Raising a lower bound with dressed operators: 5 electrons in 6 orbitals of Si₃⁻ as a straight chain with spacing 3.35 Å

Si₃⁻, as a straight chain with spacing 3.35 Å. It lies along z. We keep 5 electrons in 6 delocalized ROHF/def2-SVP orbitals of the doublet, named by their main parts, and freeze the other 38. Filled in the mean field: 1 = px(Si1) + px(Si3), 2 = py(Si2). Half filled: 3 = px(Si1) − px(Si3). Empty: 4 = py(Si1) − py(Si3), 5 = py(Si1) + py(Si3), 6 = px(Si2).

Let a_p and b_p remove an up and a down electron from orbital p, and E_pq = a_p†a_q + b_p†b_q. Then H = Σ h_pq E_pq + ½ Σ (pq|rs) (E_pq E_rs − δ_qr E_ps) is defined by these rounded integrals, with h_pq = h_qp and (pq|rs) = (qp|rs) = (rs|pq). Any others are set to zero. That can drop small repulsion integrals, apart from their mean field, which we add to h. With that and the rounding, this H is only a model of the active space. Energies are in millihartree.
h11 = −710, h22 = −771, h33 = −701, h44 = −706, h55 = −701, h66 = −762, h16 = −35, h25 = 16
(11|11) = 204, (11|22) = 159, (11|33) = 208, (11|44) = 195, (11|55) = 187, (11|66) = 161, (22|22) = 270, (22|33) = 153, (22|44) = 160, (22|55) = 192, (22|66) = 274, (33|33) = 214, (33|44) = 199, (33|55) = 189, (33|66) = 152, (44|44) = 226, (44|55) = 212, (44|66) = 150, (55|55) = 210, (55|66) = 187, (66|66) = 354
(12|12) = 3, (13|13) = 128, (14|14) = 9, (15|15) = 8, (16|16) = 15, (23|23) = 2, (24|24) = 28, (25|25) = 44, (26|26) = 15, (34|34) = 10, (35|35) = 8, (36|36) = 8, (45|45) = 119, (56|56) = 5
(11|16) = −13, (11|25) = 14, (22|16) = 27, (22|25) = −59, (33|16) = −17, (33|25) = 19, (44|16) = −14, (44|25) = 28, (55|16) = −3, (55|25) = 4, (66|16) = 44, (66|25) = −67
(12|15) = 3, (12|26) = 3, (12|34) = 4, (12|56) = −3, (13|24) = 51, (13|36) = −31, (13|45) = 105, (14|23) = 4, (14|35) = 9, (14|46) = −2, (15|26) = −2, (15|34) = 9, (16|25) = −20, (23|35) = 4, (24|36) = −12, (24|45) = 56, (26|56) = −8, (34|56) = −3, (35|46) = −2, (36|45) = −26

E₀ is the lowest energy of this finite-basis H for 5 electrons with total spin 1/2. ⟨H⟩ is linear in the moments γ_pq = ⟨E_pq⟩ and Γ(pq|rs) = ⟨E_pq E_rs⟩ − δ_qr γ_ps, the spin-free one- and two-electron reduced density matrices (RDMs). As H is real, we can take the state to be real, with γ_pq = γ_qp and Γ(pq|rs) = Γ(rs|pq) = Γ(qp|sr). Minimizing ⟨H⟩ over all values of the moments that meet a chosen set of necessary conditions is a semidefinite program, and gives a lower bound (the variational 2-RDM method, or bootstrap).

Our operators are the excitations E_pq, the triplet excitations M_pq = √6 b_p†a_q, the singlet pairs S_pq = b_q a_p + b_p a_q, the triplet pairs T_pq = √6 a_q a_p, the hole pairs S† and T†, and c_p = √2 a_p and c†. The square roots only clear fractions. Averaging a state over all directions of its spin leaves γ and Γ unchanged, so we always do so, for trial states too. Then γ and Γ determine the averages of our operators' products, through ⟨a_p†a_q⟩ = γ_pq/2, ⟨a_p†b_r†b_s a_q⟩ = [2Γ(pq|rs) + Γ(ps|rq)]/6 and ⟨a_p†a_r†a_s a_q⟩ = [Γ(pq|rs) − Γ(ps|rq)]/6, and the same with a and b exchanged.

The N-representability conditions that we impose are:
- Sum rules, two for the number of electrons and one for the total spin: Σ γ_pp = 5, Σ_r Γ(pq|rr) = 4γ_pq and Σ Γ(pq|qp) = −4.
- The square O†O has ⟨O†O⟩ ≥ 0 for every real combination O of the operators in a chosen basis, so that their moment matrix ⟨A†B⟩ is positive semidefinite. It has a block for each type of operator, and the constant 1 counts as type E. Complete blocks give the P (S, T), Q (S†, T†) and G (E, M) conditions.

For a cubic operator O, the three-body terms cancel in the anticommutator {O†, O} = O†O + OO†, which we take as its square. So ⟨{O†, O}⟩ ≥ 0 is one more condition on the same moments (Erdahl). Cubic operators in the basis get blocks of their own, with entries ⟨{A†, B}⟩. The blocks Ec and Ma hold the products E_pq c_r (spin 1/2) and M_pq a_r (spin 3/2), and if complete they give the T2 condition. Sc and Ta hold S_pq c_r (spin 1/2) and T_pq a_r (spin 3/2), and give T1. Not all are independent, as S_pq c_r + S_qr c_p + S_rp c_q = 0.

This H is small enough to diagonalize, so we do that first. To make a trial state, we take the main kets of the exact lowest state, and optimize and round their amplitudes. This trial state, which we don't normalize, gives an upper bound. In its kets, pq creates the singlet pair a_p†b_q† + a_q†b_p†, pp creates a_p†b_p†, and a lone p creates a_p†.
ψ = 50|36 44 1⟩ + 33|16 25 3⟩ + 32|11 56 4⟩ + 30|16 55 3⟩ − 30|33 56 4⟩ − 29|11 46 2⟩ − 29|22 36 1⟩ + 26|11 22 3⟩ + 26|33 46 2⟩ − 25|11 44 3⟩ + 25|13 44 6⟩ + 22|11 25 3⟩ + 16|11 45 6⟩ + 16|13 25 6⟩ + 15|13 55 6⟩ − 14|13 22 6⟩ − 14|33 45 6⟩ − 12|11 24 6⟩ − 12|12 33 4⟩ + 12|24 33 6⟩ + 11|11 55 3⟩ + 9|14 33 5⟩ + 4|11 35 2⟩ − 4|22 66 3⟩ − 3|25 66 3⟩ + 2|15 26 3⟩ + 2|33 45 1⟩
Its energy is U ≈ −2106.535. The orbitals hold 1.15, 0.60, 1.00, 0.83, 0.57 and 0.85 electrons. By the gap we mean U minus the lower bound, and by a gain or loss a rise or fall of the lower bound. We also use E₀ to judge our progress and decide when to stop.

We start with every linear and quadratic operator in the basis. The bound is then −2137.5.

The solver's cost grows with the size of the moment matrix, so here we add dressed operators: fixed combinations of up to 6 terms, each of which takes only one row. To find candidates, we take the matrix that each cubic block would have if it were complete, as 1 − θ times its value at the minimizer plus θ times its value in ψ. We search it for small submatrices with a negative eigenvalue, and round the lowest eigenvectors of the most promising. There are three ways to use each: imposing only its own square, adding it to the basis as one operator, so that it can mix with the others in its block, and adding each of its terms separately. Each way includes the one before. At each step we try each candidate as one operator, and keep the one that gains most. Afterwards we compare the three ways for the winner and a random sample of the others. Choices are made before rounding, and ties or very near ties are broken arbitrarily. Gains, losses and computed bounds follow from the rounded gaps, so a very small gain or loss shows as zero. Moments, matrix entries, weights and other diagnostics are each rounded from unrounded values, so they can disagree in the last digits, or show as zero when small. Numbers are computed in floating point unless they are called proved. Proved bounds are rounded outwards, and the windows between them come from the printed numbers. By the minimizer we mean the optimal moments, taken near their analytic centre if they aren't unique.

The dual solution is a certificate: it writes ⟨H⟩ as the bound plus nonnegative terms, such as weighted squares. A term's slack is its value in ψ, so the slacks add up to the gap and show where the bound, or ψ, falls short. In a tight certificate, an operator's square can therefore have a large weight only if the operator nearly annihilates ψ. A certificate's split into squares isn't unique, so squares that we quote in different places can come from different splits. If a square averages to −v at the minimizer, forcing it up to zero should raise the bound by about kv²/2, where k is its stiffness. A new operator often gains more than that, since it allows other squares too. One extra solve gives the stiffness of every square: 1/k = gᵀ(∇²Φ)⁻¹g, where g is the gradient of that average with respect to the independent moments, and Φ = −μ Σ log det is the interior-point solver's barrier, summed over the blocks and scalar inequalities, at the central path's point with μ = gap/200.

Step 1. The gap is 31.0. We try 13 candidates, and show 5.
The minimizer has γ22 = 1.17 (0.60 in ψ). For A = T24a5 and B = T23a6,
⟨{A†, A}⟩ = 6 − 3γ22 − 3γ44 − 3γ55 + Γ(22|44) + Γ(22|55) − Γ(24|42) − Γ(25|52) + Γ(44|55) − Γ(45|54) = −0.27
⟨{A†, B}⟩ = Γ(34|65) − Γ(35|64) = 0.21, ⟨{B†, B}⟩ = 6 − 3γ22 − 3γ33 − 3γ66 + Γ(22|33) + Γ(22|66) − Γ(23|32) − Γ(26|62) + Γ(33|66) − Γ(36|63) = 0.69
So O = A − 0.2B has ⟨{O†, O}⟩ = −0.33, against 0.67 in ψ.
θ | O | ⟨{O†, O}⟩ | in ψ | k | kv²/2 | gain from its square | as one operator | as separate terms
0.7 | E41c6 + 0.7 E53c6 + 0.6 E46c6 + 0.4 E23c6 − 0.3 E41c1 − 0.2 E56c3 | −0.41 | 0.084 | 1.9 | 0.2 | 0.1 | 0.1 | 0.1
0 | M42a5 − 0.9 M22a4 − 0.3 M13a5 | −0.41 | 1.2 | 0.73 | 0.1 | 0.0 | 0.0 | 0.0
0 | S11c6 + 0.7 S33c6 − 0.6 S66c1 − 0.2 S44c6 + 0.2 S55c6 | −1.0 | 0.41 | 0.75 | 0.4 | 0.3 | 0.3 | 0.4
0.7 | S11c6 + 0.9 S33c6 − 0.6 S66c1 + 0.1 S55c6 | −1.0 | 0.08 | 0.90 | 0.5 | 0.4 | 0.4 | 0.4
0 | T24a5 − 0.2 T23a6 | −0.33 | 0.67 | 3.7 | 0.2 | 0.1 | 0.1 | 0.1
We keep S11c6 + 0.9 S33c6 − 0.6 S66c1 + 0.1 S55c6. To see why S33c6 and S11c6 go together, note that (S33c6)†|11 56 4⟩ = (S11c6)†|33 56 4⟩. These kets have amplitudes 32 and −30 in ψ, so they cancel in the adjoint of S33c6 + 1.1 S11c6. Its square averages to 0.025 in ψ, against 1.2 for S33c6 alone.

Step 2. The gap is 30.6. We try 11 candidates, and show 5.
Slack in each block or other part of the certificate, leaving out any that rounds to zero: E 21.8, M 4.2, S 2.8, T 1.8.
Terms with most slack, taking at most one from each block: the square of E33 + 0.98 E44 + 0.94 E11 − 3.37 + … with weight 87 has 15.
The minimizer has Γ(33|33) = 0.037 (0.32 in ψ), Γ(16|33) = 0.17 (0.38 in ψ; coefficient −34 in ⟨H⟩, counting every term with this moment), Γ(33|66) = 0.44 (0.82 in ψ), γ11 = 1.13, γ16 = 0.38, γ33 = 0.844, γ66 = 0.55 and Γ(11|33) = 0.80. For O = S33c1 + 0.6 S33c6,
⟨{O†, O}⟩ = [8 − 4γ11 − 8γ33 + 4Γ(11|33) + 4Γ(33|33)] + 0.36[8 − 8γ33 − 4γ66 + 4Γ(33|33) + 4Γ(33|66)] + 1.2[4Γ(16|33) − 4γ16] = 0.08 + 0.34 − 1.01 = −0.59, against 0.76 in ψ.
θ | O | ⟨{O†, O}⟩ | in ψ | k | kv²/2 | gain from its square | as one operator | as separate terms
0 | E63c3 − 0.4 E13c3 − 0.2 E24c3 | −0.081 | 0.51 | 6.4 | <0.1 | 0.0 | 0.0 | 0.0
0 | M22a4 − M42a5 + 0.5 M35a6 + 0.5 M52a4 + 0.4 M31a2 + 0.3 M13a5 | −0.82 | 1.5 | 0.37 | 0.1 | 0.0 | 0.0 | 0.1
0 | S33c1 + 0.6 S33c6 | −0.59 | 0.76 | 0.72 | 0.1 | 0.1 | 0.2 | 0.2
0 | S13c6 − 0.2 S66c3 | −0.15 | 0.024 | 14 | 0.2 | 0.2 | 0.2 | 0.2
0 | T23a5 + 0.7 T12a4 + 0.7 T45a6 − 0.6 T24a6 + 0.5 T14a5 | −0.88 | 1.3 | 1.1 | 0.4 | 0.3 | 0.3 | 0.3
We keep T23a5 + 0.7 T12a4 + 0.7 T45a6 − 0.6 T24a6 + 0.5 T14a5. Note that (T24a6)†|16 55 3⟩ = (T45a6)†|16 25 3⟩. These kets have amplitudes 30 and 33 in ψ, so they cancel in the adjoint of T24a6 − 0.91 T45a6. Its square averages to 0.15 in ψ, against 0.84 for T24a6 alone.

Step 3. The gap is 30.3. We try 13 candidates, and show 4.
The minimizer has Γ(16|33) = 0.181 (0.38 in ψ; coefficient −34 in ⟨H⟩), Γ(33|33) = 0.161 (0.32 in ψ), Γ(11|33) = 0.671 (0.85 in ψ), γ11 = 1.133, γ16 = 0.387, γ33 = 0.842, γ66 = 0.55 and Γ(33|66) = 0.42. For O = S33c1 + 0.5 S33c6,
⟨{O†, O}⟩ = [8 − 4γ11 − 8γ33 + 4Γ(11|33) + 4Γ(33|33)] + 0.25[8 − 8γ33 − 4γ66 + 4Γ(33|33) + 4Γ(33|66)] + [4Γ(16|33) − 4γ16] = 0.06 + 0.35 − 0.82 = −0.41, against 0.59 in ψ.
θ | O | ⟨{O†, O}⟩ | in ψ | k | kv²/2 | gain from its square | as one operator | as separate terms
0 | E41c6 + 0.8 E53c6 + 0.7 E46c6 + 0.3 E32c6 − 0.3 E56c3 + 0.2 E23c6 | −0.38 | 0.34 | 2.1 | 0.2 | 0.1 | 0.1 | 0.1
0 | S13c6 − 0.2 S66c3 | −0.17 | 0.024 | 13 | 0.2 | 0.2 | 0.2 | 0.2
0 | S33c1 + 0.6 S33c6 − 0.3 S66c1 + 0.2 S23c4 | −0.71 | 0.88 | 0.52 | 0.1 | 0.1 | 0.2 | 0.3
0 | S33c1 + 0.5 S33c6 | −0.41 | 0.59 | 0.88 | 0.1 | 0.1 | 0.2 | 0.2
We keep S33c1 + 0.6 S33c6 − 0.3 S66c1 + 0.2 S23c4.

Step 4. The gap is 30.1. We try 13 candidates, and show 4.
The minimizer has Γ(33|66) = 0.41 (0.82 in ψ) and Γ(11|66) = 0.41 (0.87 in ψ). For A = S13c6 and B = S66c3,
⟨{A†, A}⟩ = 4 − 2γ11 − 2γ33 − 2γ66 + 2Γ(11|33) + Γ(11|66) + 2Γ(13|31) + Γ(33|66) = −0.07
⟨{A†, B}⟩ = 2γ16 − 2Γ(13|36) − 2Γ(16|33) − 2Γ(16|66) = 0.46, ⟨{B†, B}⟩ = 8 − 4γ33 − 8γ66 + 4Γ(33|66) + 4Γ(66|66) = 1.80
So O = A − 0.2B has ⟨{O†, O}⟩ = −0.18, against 0.024 in ψ.
θ | O | ⟨{O†, O}⟩ | in ψ | k | kv²/2 | gain from its square | as one operator | as separate terms
0 | S22c5 − S44c2 | −0.56 | 1.6 | 1.1 | 0.2 | 0.2 | 0.2 | 0.2
0 | S13c6 − 0.2 S66c3 | −0.18 | 0.024 | 12 | 0.2 | 0.2 | 0.2 | 0.3
0 | S44c2 − 0.7 S22c5 − 0.2 S11c2 + 0.2 S44c5 + 0.1 S55c2 | −0.56 | 0.64 | 1.3 | 0.2 | 0.2 | 0.2 | 0.4
0.7 | T13a6 + 0.1 T12a4 − 0.1 T14a5 | −0.076 | 0.014 | 4.0 | <0.1 | 0.1 | 0.1 | 0.1
We keep S13c6 − 0.2 S66c3.

Step 5. The gap is 29.85. We try 14 candidates, and show 5.
The minimizer has γ22 = 1.15 (0.60 in ψ) and Γ(11|55) = 0.39 (0.64 in ψ). For A = S15c2, B = S12c5, C = S34c5 and D = S22c6,
⟨{A†, A}⟩ = 4 − 2γ11 − 2γ22 − 2γ55 + Γ(11|22) + 2Γ(11|55) + 2Γ(15|51) + Γ(22|55) = 0.15
⟨{A†, B}⟩ = −2 + γ11 + γ22 + γ55 − Γ(11|22) − Γ(11|55) − Γ(12|21) − Γ(15|51) + Γ(25|52) = 0.33, ⟨{B†, B}⟩ = 4 − 2γ11 − 2γ22 − 2γ55 + 2Γ(11|22) + Γ(11|55) + 2Γ(12|21) + Γ(22|55) = 0.64
⟨{A†, C}⟩ = −Γ(13|24) − Γ(14|23) = 0.24, ⟨{B†, C}⟩ = 2Γ(13|24) + 2Γ(14|23) = −0.48, ⟨{C†, C}⟩ = 4 − 2γ33 − 2γ44 − 2γ55 + 2Γ(33|44) + Γ(33|55) + 2Γ(34|43) + Γ(44|55) = 0.67
⟨{A†, D}⟩ = −2Γ(12|56) − 2Γ(16|52) = −0.11, ⟨{B†, D}⟩ = 2Γ(12|56) = 0.39, ⟨{C†, D}⟩ = 0, ⟨{D†, D}⟩ = 8 − 8γ22 − 4γ66 + 4Γ(22|22) + 4Γ(22|66) = 1.09
So O = A − 0.8B − 0.6C + 0.3D has ⟨{O†, O}⟩ = −0.63, against 1.3 in ψ.
θ | O | ⟨{O†, O}⟩ | in ψ | k | kv²/2 | gain from its square | as one operator | as separate terms
0 | E41c6 + 0.7 E53c6 − 0.4 E46c1 + 0.4 E46c6 − 0.4 E56c3 + 0.3 E23c6 | −0.49 | 0.45 | 1.0 | 0.12 | 0.10 | 0.10 | 0.12
0.7 | E41c6 + 0.7 E53c6 + 0.5 E46c6 + 0.4 E23c6 − 0.3 E41c1 − 0.2 E56c3 | −0.34 | 0.081 | 1.9 | 0.11 | 0.10 | 0.10 | 0.14
0 | S22c5 − 0.8 S44c2 + 0.4 S13c4 + 0.2 S11c2 + 0.2 S33c5 | −0.74 | 1.7 | 1.1 | 0.30 | 0.17 | 0.17 | 0.26
0.7 | S44c2 − 0.7 S22c5 + 0.6 S55c2 − 0.3 S13c4 − 0.1 S33c5 | −0.46 | 0.084 | 1.9 | 0.20 | 0.08 | 0.08 | 0.28
0 | S15c2 − 0.8 S12c5 − 0.6 S34c5 + 0.3 S22c6 | −0.63 | 1.3 | 0.58 | 0.12 | 0.10 | 0.12 | 0.14
We keep S22c5 − 0.8 S44c2 + 0.4 S13c4 + 0.2 S11c2 + 0.2 S33c5.

Step 6. The gap is 29.68. We try 15 candidates, and show 5.
The minimizer has γ22 = 1.15 (0.60 in ψ). For A = T24a5 and B = T23a6,
⟨{A†, A}⟩ = 6 − 3γ22 − 3γ44 − 3γ55 + Γ(22|44) + Γ(22|55) − Γ(24|42) − Γ(25|52) + Γ(44|55) − Γ(45|54) = −0.19
⟨{A†, B}⟩ = Γ(34|65) − Γ(35|64) = 0.20, ⟨{B†, B}⟩ = 6 − 3γ22 − 3γ33 − 3γ66 + Γ(22|33) + Γ(22|66) − Γ(23|32) − Γ(26|62) + Γ(33|66) − Γ(36|63) = 0.80
So O = A − 0.2B has ⟨{O†, O}⟩ = −0.24, against 0.67 in ψ.
θ | O | ⟨{O†, O}⟩ | in ψ | k | kv²/2 | gain from its square | as one operator | as separate terms
0.7 | E41c6 + 0.7 E53c6 + 0.6 E46c6 + 0.4 E23c6 − 0.3 E41c1 − 0.2 E56c3 | −0.31 | 0.084 | 1.7 | 0.08 | 0.07 | 0.07 | 0.10
0 | M63a6 + 0.5 M61a3 − 0.3 M11a3 − 0.3 M13a6 + 0.3 M22a3 + 0.2 M52a3 | −0.44 | 1.2 | 1.9 | 0.18 | 0.17 | 0.17 | 0.19
0 | M52a5 + 0.5 M61a5 − 0.4 M44a5 − 0.4 M63a4 − 0.3 M42a4 | −0.46 | 0.71 | 2.1 | 0.22 | 0.12 | 0.12 | 0.15
0 | S26c1 + S34c1 − 0.9 S13c4 − 0.8 S15c6 + 0.8 S56c1 − 0.7 S66c2 | −1.6 | 4.0 | 0.11 | 0.14 | 0.09 | 0.11 | 0.15
0 | T24a5 − 0.2 T23a6 | −0.24 | 0.67 | 3.1 | 0.09 | 0.02 | 0.02 | 0.02
We keep M63a6 + 0.5 M61a3 − 0.3 M11a3 − 0.3 M13a6 + 0.3 M22a3 + 0.2 M52a3. Note that M63a6|13 44 6⟩ = M11a3|36 44 1⟩. These kets have amplitudes 25 and 50 in ψ, so they cancel in M63a6 − 0.5 M11a3. Its square averages to 0.92 in ψ, against 1.4 for M63a6 alone.

With 6 dressed operators, the bound is −2136.05 and the gap is 29.51. We stop here, because our limited search finds no candidate that gains much, though a wider one might. The operators' squares alone would leave a gap of 29.61, and their separate terms (24 operators) would leave 29.26.
For comparison, a greedy search with up to 6 plain operators, which also adds many operators at once and prunes them, ends up keeping none. It takes two steps, to a gap of 30.4 with 3 operators added, but we undo them because they gain less per operator than this search's threshold for a last step, about 1.5% of the gap. For the dressed operators the threshold was 0.5%, so the comparison isn't on equal terms.

Completing every cubic block would leave a gap of 22.75.

The sum-of-squares certificate for the conditions that we chose, rounded to rational numbers and verified in exact arithmetic, proves E₀ ≥ −2136.05. These are some of its main squares:
weight | operator | slack
91 | E44 + 0.98 E33 + 0.93 E11 − 3.41 + … | 14.9
56 | E13 + 0.95 E45 + 0.92 E31 + 0.87 E54 + … | 2.9
13 | S26 − 0.78 S56 + 0.18 S12 + 0.14 S34 + … | 0.2
11 | S25 − 0.56 S22 + 0.28 S44 − 0.21 S16 + … | 0.1
7.6 | S55 + 0.89 S44 + 0.52 S22 + 0.21 S33 + … | 0.2
3.8 | S33 + 0.97 S11 − 0.86 S16 + 0.07 S22 + … | 0.3
The operator S26 − S56 takes an electron from the combination of orbitals φ2 − φ5 (where φ_p is orbital p), which holds only 0.017 electrons. So its square averages to only 0.012 in ψ, against 0.33 for S26 alone.

With the trial state, we have proved −2136.05 ≤ E₀ ≤ −2106.53, a window of 29.52. Our earlier diagonalization gave E₀ ≈ −2107.16, so the lower bound is off by 28.89 and the upper by 0.63.